Barta bounds for the 3dδ level of SN²²⁺ at R = 0.4

An electron in ℝ³ has H = −½Δ − 16/r_A − 7/r_B in atomic units, with A and B fixed 0.4 apart. With ξ = (r_A+r_B)/0.4 and η = (r_B−r_A)/0.4, 3dδ is ρ²e^(2iφ)f(ξ)g(η), in cylindrical ρ and φ, where f has no node and g has no node. We enclose its energy E without any integral.

Bounds are rounded outwards (lower ones down, upper ones up). Gaps come from the printed bounds.

The atomic ψ = ρ²e^(2iφ)exp(−(16/3)r_A) has Hψ/ψ = −128/9 − 7/r_B, which has no floor. With both cusps, ρ²e^(2iφ)exp(−(16/3)r_A − (7/3)r_B) has Hψ/ψ = −305/18 − (112/9)cos θ, where AB subtends θ at the electron, so −529/18 ≤ E ≤ −9/2.

For E = −(25/2)p², 2r_Ar_B(H−E) acts on fg as the sum of
X = −(ξ²−1)∂² − 6ξ∂ + p²(ξ²−1) − 9.2ξ and Y = −(1−η²)∂² + 6η∂ + p²(1−η²) − 3.6η.
X's lowest eigenvalue α and Y's lowest β grow with p and cancel at 3dδ, so α + β ≥ 0 at some p proves E ≥ −(25/2)p². By Barta's inequality they lie within the ranges of Xf/f and Yg/g for positive trial functions.

From below, take p = 1.44, t = (ξ−1)/(ξ+1) in [0,1), and f = (ξ+1)^(0.2) e^(−1.44ξ)h(t). Then Xf/f has the term (2.88×3.2 − 9.2)ξ ≥ 0.016, and the rest is −1.176 − 0.44t − [t(1−t)²h″ + (3 − 7.36t − 1.4t²)h′]/h. Put h = exp(∫v dt) with v = 0.05. That makes the rest
−1.326 − 0.0745t + 0.075t² − 0.0025t³,
whose turning and end values are −1.3260 at t = 0, −1.3448 at 0.51 and −1.3280 at 1. Adding the ξ term's 0.016, α ≥ −1.329.
Put g = exp(∫v dη) with v = 0.63 + 0.26η. Then Yg/g = 2.0736 − 3.6η − 2.0736η² − (1−η²)(0.6569 + 0.3276η + 0.0676η²) + 6η(0.63 + 0.26η)
= 1.4167 − 0.1476η + 0.0757η² + 0.3276η³ + 0.0676η⁴,
whose turning and end values are 1.3800 at η = −1, 1.4728 at −0.52, 1.3886 at 0.31 and 1.7400 at 1. So β ≥ 1.380, α + β ≥ 0.051, and E ≥ −(25/2)(1.44)² ≥ −25.92. Here and below, coefficients are shown rounded, but each step and value uses the exact ones.

From above, take p = 1.425, and f = (ξ+1)^(0.22) e^(−1.425ξ)h(t). Then Xf/f has the term (2.85×3.22 − 9.2)ξ ≤ −0.023, and the rest is −1.287 − 0.4884t − [t(1−t)²h″ + (3 − 7.26t − 1.44t²)h′]/h. Put h = exp(∫v dt) with v = 0.06. That makes the rest
−1.467 − 0.0564t + 0.0936t² − 0.0036t³,
whose turning and end values are −1.4670 at t = 0, −1.4756 at 0.31 and −1.4334 at 1. Adding the ξ term's −0.023, α ≤ −1.456.
Put g = exp(∫v dη) with v = 0.65 + 0.19η. Then Yg/g = 2.0306 − 3.6η − 2.0306η² − (1−η²)(0.6125 + 0.247η + 0.0361η²) + 6η(0.65 + 0.19η)
= 1.4181 + 0.053η − 0.3142η² + 0.247η³ + 0.0361η⁴,
whose turning and end values are 0.8400 at η = −1, 1.4205 at 0.10, 1.3941 at 0.66 and 1.4400 at 1. So β ≤ 1.440, α + β ≤ −0.016, and E ≤ −(25/2)(1.425)² ≤ −25.38.

At p = 1.44, α's floor −1.329 becomes −1.60 without the coefficient 0.05. At p = 1.44, β's floor 1.380 becomes −2.04 without the coefficient 0.63 and −0.18 without the coefficient 0.26. Without (ξ+1)^(0.2), Xf/f would fall like −0.56ξ and give no bound.

Tuning p and the polynomials in the two exponents, of the listed degrees in t and η, gives these bounds on E. It starts from a fit to the finite-difference results below. The slack is how far the floors lie under α and β at the true p.
degrees | lower | upper | gap/(−E) | slack under α, β | time
0, 0 | −43.6 | −19.8 | 93% | 0.3, 5 | 4 ms
0, 1 | −29.4 | −24.7 | 18% | 0.3, 1 | 30 ms
1, 2 | −25.75 | −25.56 | 0.74% | 0.001, 0.04 | 80 ms
1, 3 | −25.667 | −25.625 | 0.16% | 0.001, 0.0005 | 70 ms
2, 4 | −25.6634 | −25.6616 | 0.0070% | 7×10⁻⁵, 0.0003 | 90 ms
3, 6 | −25.662600 | −25.662589 | 4.3×10⁻⁵% | <10⁻⁶, 2×10⁻⁶ | 0.1 s

Finite differences, uncertified, give E ≈ −25.6626 and α = −β ≈ −1.411. At degree 2, the best Yg/g touches its floor at −1.00 (weight 0.10) and 0.32 (weight 0.90), the weights being the Lagrange multipliers of the search for the highest floor. As a distribution these have ⟨η⟩ = 0.19 and ⟨η²⟩ = 0.19, against the true 0.18 and 0.17.